A one-dimensional cluster A₂B₂ with contact forces

The real line holds two bosons A of mass 1 and two bosons B of mass 2. H = Σpᵢ²/2mᵢ + Σgᵢⱼδ(xᵢ − xⱼ) over six pairs (ħ = 1), where g(AA) = 1, g(AB) = −3 and g(BB) = −3. Is A₂B₂ stable, and where is the bottom E of its spectrum?

Decimal bounds, including those on the margin of stability, are rounded outwards (lower ones down, upper ones up). Percentages come from the printed bounds.

A pair of reduced mass μ has the cusp exp(−κ|x|), with κ = −μg: κ(AA) = −1 × 1/2 = −1/2, κ(AB) = 3 × 2/3 = 2 and κ(BB) = 3 × 1 = 3. So AB is bound at −½ × 2 × 3 = −3 and B₂ is bound at −½ × 3 × 3 = −9/2.

Hall–Post: the internal kinetic energy is the sum of the pairs' relative ones with weights (mᵢ + mⱼ)/6, and each weight divides that pair's energy. Dropping the AA repulsion leaves E ≥ −4 × 3/(1/2) − (9/2)/(2/3) = −123/4 = −30.7500.

Barta: E is at least the least Hψ/ψ of any positive ψ. The product ψ of the six cusps cancels every δ, and decays in each gap at the rate a = Σκ of the pairs spanning it. With vᵢ = −∂ᵢ ln ψ/mᵢ, the four orderings up to reflection have
ordering | a | v | Hψ/ψ = −Σ½mv² | probability
AABB | 7/2, 8, 7 | −7/2, −9/2, 1/2, 7/2 | −49/8 − 81/8 − 1/4 − 49/4 = −115/4 | 13/49
ABAB | 7/2, 13/2, 7 | −7/2, −3/2, −1/2, 7/2 | −49/8 − 9/4 − 1/8 − 49/4 = −83/4 | 16/49
ABBA | 7/2, 13/2, 7/2 | −7/2, −3/2, 3/2, 7/2 | −49/8 − 9/4 − 9/4 − 49/8 = −67/4 | 16/49
BAAB | 7, 13/2, 7 | −7/2, 1/2, −1/2, 7/2 | −49/4 − 1/8 − 1/8 − 49/4 = −99/4 | 4/49
The least value, in AABB, proves E ≥ −115/4 = −28.7500. The probabilities go as 1/Πa, halved for ABBA and BAAB with no separate mirror image, and averaging gives E ≤ −613/28 ≤ −21.8928.

The v need not be a gradient. Squaring ∂ᵢ + mᵢvᵢ proves E ≥ −max Σ½mv² whenever the separation speeds of two neighbours, before and after their exchange, add up to at least −2g: −2 for AA, 6 for AB and 6 for BB. The optimum rounds to this, with v reversed and negated in mirror images.
ordering | v | Σ½mv²
AABB | −2.92, −3.92, 0.21, 3.21 | 22.2946
ABAB | −3.84, −1.66, 0.21, 3.49 | 22.33055
ABBA | −4.22, −1.5, 1.5, 4.22 | 22.3084
BAAB | −3.32, 0.5, −0.5, 3.32 | 22.2948
In AABB, for instance, AA has 2 × (−1) = −2, AB has 4.13 + 1.87 = 6 with ABAB and BB has 2 × 3 = 6. Hence E ≥ −22.33055.

For an upper bound, let the rate in a gap depend freely on the two groups that it separates: a = 3.8 for A–AB₂, 6.8 for B–A₂B, 7.6 for A₂–B₂ and 6.8 for AB–AB.
ordering | probability, rounded to sum to 1 | v | Σ½mv² | contacts Σga
AABB | 0.2916 | −3.8, −3.8, 0.4, 3.4 | 26.16 | 3.8 − 22.8 − 20.4 = −39.4
ABAB | 0.3258 | −3.8, −1.5, 0, 3.4 | 21.03 | −11.4 − 20.4 − 20.4 = −52.2
ABBA | 0.2916 | −3.8, −1.5, 1.5, 3.8 | 18.94 | −11.4 − 20.4 − 11.4 = −43.2
BAAB | 0.0910 | −3.4, 0, 0, 3.4 | 23.12 | −20.4 + 6.8 − 20.4 = −34
The unrounded entries give E ≤ −22.0805, and sums of 3, 8 and 24 such functions, with identical particles told apart and then symmetrized, give −22.1300, −22.1692 and −22.1749 (0.64 s).

Against E ≤ −22.1749, relative gaps are 39% for Hall–Post, 30% for Barta and 0.61% for the unrounded v, whose bound is −22.3096 (7 ms). Dropping the AA repulsion lowers that to −24.004. Uncertified, the optimum's multipliers (and the trial state) give probability 0.316 (0.326) to ABAB, 0.331 (0.309) to AABB and 0.261 (0.279) to ABBA, the trial state's three likeliest orderings, while ⟨δ⟩ is 1.53 (1.64) for AA, 2.84 (2.83) for AB and 4.01 (4.01) for BB.

The same bound on the fragments gives thresholds of at least −13.9456 for A + AB₂, −6 for AB + AB, at least −5.3373 for B + A₂B and −9/2 for A₂ + B₂. So A₂B₂ is stable, by at least 8.2293, or about 37% of |E|.